A rational local energy for a well with an algebraic tail in three dimensions

(a) A particle in three dimensions has H = −∇² + V with V = −12/(1 + r²)² − 1/(1 + r²)³ (ħ²/2m = 1). E₀ is its lowest energy. Bound E₀ by Barta's inequality, with a polynomial factor in the positive function, and by a trial state.
(b) As in (a), with V = −12/(1 + r²)² − 2/(1 + r²)³.
(c) As in (a), with V = −12/(1 + r²)² − 4/(1 + r²)³.

Bounds are rounded outwards (lower ones down, upper ones up). Gaps and percentages come from the rounded numbers as printed.

(a) The ground state has no node, so work among radial states. Here ∇²ψ = ψ″ + 2ψ′/r, with weight r². Put y = 1/(1 + r²) ∈ (0, 1], so that y′ = −2ry², r² = 1/y − 1 and V = −12y² − y³.

If ψ > 0 and U = Hψ/ψ, the energy of any gψ is ∫ψ²(g′² + Ug²) with the same weight, so E₀ ≥ inf U.

Take ψ = φ = y^(7/4). Then
  ψ′/φ = −7ry/2
  ∇²ψ/φ = 35y/4 − 77y²/4
  U = −35y/4 + 29y²/4 − y³
  U + 35/12 = 35/12 − 35y/4 + 29y²/4 − y³ = (y − 2/3)²(59/48 − y) + (75/16)(y − 32/45)² ≥ 0
so E₀ ≥ −35/12 > −2.917.

Take ψ = (1 − y/6)φ with φ = y^(23/12). Then
  ψ′/φ = r(35y²/36 − 23y/6)
  ∇²ψ/φ = 391y/36 − 5845y²/216 + 1645y³/216
  U = (−391y/36 + 3253y²/216 − 1429y³/216 + y⁴/6)/(1 − y/6)
  (6 − y)(U + 1267/450) = 1267/75 − 15296y/225 + 3253y²/36 − 1429y³/36 + y⁴ = (y − 2/3)²[(1 − y)(1345/36 − y) + 374/675] + (64/75)(y − 2/9)² ≥ 0
so E₀ ≥ −1267/450 > −2.816.

Upper bound. The mean energy of any trial state is at least E₀. The state ψ = y^a has ⟨yⁿ⁺¹⟩/⟨yⁿ⟩ = (4a + 2n − 3)/(2(2a + n)), and kinetic energy 3a(4a − 3)/(2(2a + 1)). So ⟨H⟩ = 3a(4a − 3)/(2(2a + 1)) − 3(4a − 1)(4a − 3)/(2a(2a + 1)) − (4a + 1)(4a − 1)(4a − 3)/(32a(a + 1)(2a + 1)), which has a minimum near a = 1.98, and a = 2 gives E₀ ≤ 3 − 21/4 − 21/64 = −165/64 < −2.578.

A more flexible state does better. Take ψ = (1 − 3y/8)φ with φ = y^(9/4), so that ψ′/φ = r(39y²/16 − 9y/2). Averaging over the normalized φ², ⟨yⁿ⁺¹⟩/⟨yⁿ⟩ = 2(n + 3)/(2n + 9), so ⟨y⟩ = 2/3, ⟨y²⟩ = 16/33, ⟨y³⟩ = 160/429, ⟨y⁴⟩ = 128/429 and ⟨y⁵⟩ = 1792/7293. Then
  norm = ⟨1 − 3y/4 + 9y²/64⟩ = 1 − 1/2 + 3/44 = 25/44
  kinetic = ⟨81y/4 − 675y²/16 + 7137y³/256 − 1521y⁴/256⟩ = 27/2 − 225/11 + 915/88 − 39/22 = 147/88
  potential = ⟨−12y² + 8y³ − 15y⁴/16 − 9y⁵/64⟩ = −64/11 + 1280/429 − 40/143 − 84/2431 = −22964/7293
and E₀ ≤ (147/88 − 22964/7293)/(25/44) < −2.601.

So −2.816 ≤ E₀ ≤ −2.601, a gap of 8.2% of the binding energy. Numerically (uncertified) E₀ ≈ −2.6110. On the same scale the lower bounds −2.917 and −2.816 miss it by 12% and 7.9%, and the upper bounds −2.578 and −2.601 by 1.3% and 0.38%.

(b) Put y = 1/(1 + r²) ∈ (0, 1], so that y′ = −2ry², r² = 1/y − 1 and V = −12y² − 2y³.

Take ψ = φ = y^(11/6). Then
  ψ′/φ = −11ry/3
  ∇²ψ/φ = 88y/9 − 187y²/9
  U = −88y/9 + 79y²/9 − 2y³
  U + 13/4 = 13/4 − 88y/9 + 79y²/9 − 2y³ = (y − 3/4)²(52/9 − 2y) + y/72 ≥ 0
so E₀ ≥ −13/4 = −3.25.

Take ψ = (1 − 3y/20)φ with φ = y². Then
  ψ′/φ = r(9y²/10 − 4y)
  ∇²ψ/φ = 12y − 57y²/2 + 36y³/5
  U = (−12y + 33y²/2 − 37y³/5 + 3y⁴/10)/(1 − 3y/20)
  (20 − 3y)(U + 25/8) = 125/2 − 1995y/8 + 330y² − 148y³ + 6y⁴ = (y − 2/3)²[(1 − y)(134 − 6y) + 77/12] + 5/54 + 5y/72 + y²/4 ≥ 0
so E₀ ≥ −25/8 = −3.125.

Take ψ = (1 − 2y/3 + 5y²/24)φ with φ = y^(7/3). Then
  ψ′/φ = r(−14y/3 + 40y²/9 − 65y³/36)
  ∇²ψ/φ = 154y/9 − 1520y²/27 + 1885y³/36 − 520y⁴/27
  U = (−154y/9 + 1196y²/27 − 1669y³/36 + 977y⁴/54 − 5y⁵/12)/(1 − 2y/3 + 5y²/24)
  (24 − 16y + 5y²)(U + 301/100) = 1806/25 − 34412y/75 + 194069y²/180 − 3338y³/3 + 3908y⁴/9 − 10y⁵ = (y − 1/2)²[(y − 5/6)²(29335/72 − 10y) + 7991/129600 + 11y/216 + y²/8] + (409739/129600)(y − 265/386)² ≥ 0
so E₀ ≥ −301/100 = −3.01.

Upper bound. The state ψ = y^a has ⟨yⁿ⁺¹⟩/⟨yⁿ⟩ = (4a + 2n − 3)/(2(2a + n)), and kinetic energy 3a(4a − 3)/(2(2a + 1)). So ⟨H⟩ = 3a(4a − 3)/(2(2a + 1)) − 3(4a − 1)(4a − 3)/(2a(2a + 1)) − (4a + 1)(4a − 1)(4a − 3)/(16a(a + 1)(2a + 1)), which has a minimum near a = 2.07, and a = 2 gives E₀ ≤ 3 − 21/4 − 21/32 = −93/32 < −2.9062.

A more flexible state does better. Take ψ = (1 − y/2)φ with φ = y^(5/2), so that ψ′/φ = r(7y²/2 − 5y). Averaging over the normalized φ², ⟨yⁿ⁺¹⟩/⟨yⁿ⟩ = (2n + 7)/(2(n + 5)), so ⟨y⟩ = 7/10, ⟨y²⟩ = 21/40, ⟨y³⟩ = 33/80, ⟨y⁴⟩ = 429/1280 and ⟨y⁵⟩ = 143/512. Then
  norm = ⟨1 − y + y²/4⟩ = 1 − 7/10 + 21/160 = 69/160
  kinetic = ⟨25y − 60y² + 189y³/4 − 49y⁴/4⟩ = 35/2 − 63/2 + 6237/320 − 21021/5120 = 7091/5120
  potential = ⟨−12y² + 10y³ − y⁴ − y⁵/2⟩ = −63/10 + 33/8 − 429/1280 − 143/1024 = −13567/5120
and E₀ ≤ (7091/5120 − 13567/5120)/(69/160) = −1619/552 < −2.9329.

So −3.0100 ≤ E₀ ≤ −2.9329, a gap of 2.6% of the binding energy. Numerically (uncertified) E₀ ≈ −2.94109. On the same scale the lower bounds −3.2500, −3.1250 and −3.0100 miss it by 11%, 6.3% and 2.3%, and the upper bounds −2.9062 and −2.9329 by 1.2% and 0.28%.

(c) Put y = 1/(1 + r²) ∈ (0, 1], so that y′ = −2ry², r² = 1/y − 1 and V = −12y² − 4y³.

Take ψ = φ = y^(17/8). Then
  ψ′/φ = −17ry/4
  ∇²ψ/φ = 221y/16 − 425y²/16
  U = −221y/16 + 233y²/16 − 4y³
  U + 157/40 = 157/40 − 221y/16 + 233y²/16 − 4y³ = (y − 5/8)²(88/21 − 4y) + (1805/336)(y − 62/95)² ≥ 0
so E₀ ≥ −157/40 = −3.925.

Take ψ = (1 − y/6)φ with φ = y^(9/4). Then
  ψ′/φ = r(13y²/12 − 9y/2)
  ∇²ψ/φ = 63y/4 − 845y²/24 + 221y³/24
  U = (−63y/4 + 557y²/24 − 269y³/24 + 2y⁴/3)/(1 − y/6)
  (6 − y)(U + 191/50) = 573/25 − 2458y/25 + 557y²/4 − 269y³/4 + 4y⁴ = (y − 3/5)²[(1 − y)(1169/20 − 4y) + 171/50] + (y − 4/5)² + 17/2500 + 3y/500 ≥ 0
so E₀ ≥ −191/50 = −3.82.

Upper bound, from the last function. Averaging over the normalized φ², ⟨yⁿ⁺¹⟩/⟨yⁿ⟩ = 2(n + 3)/(2n + 9), so ⟨y⟩ = 2/3, ⟨y²⟩ = 16/33, ⟨y³⟩ = 160/429, ⟨y⁴⟩ = 128/429 and ⟨y⁵⟩ = 1792/7293. Then
  norm = ⟨1 − y/3 + y²/36⟩ = 1 − 2/9 + 4/297 = 235/297
  kinetic = ⟨81y/4 − 30y² + 1573y³/144 − 169y⁴/144⟩ = 27/2 − 160/11 + 110/27 − 104/297 = 1591/594
  potential = ⟨−12y² + y⁴ − y⁵/9⟩ = −64/11 + 128/429 − 1792/65637 = −364096/65637
and E₀ ≤ (1591/594 − 364096/65637)/(235/297) < −3.625.

So −3.820 ≤ E₀ ≤ −3.625, a gap of 5.3% of the binding energy. Numerically (uncertified) E₀ ≈ −3.6515. On the same scale the lower bounds −3.925 and −3.820 miss it by 7.5% and 4.6%, and the upper by 0.73%.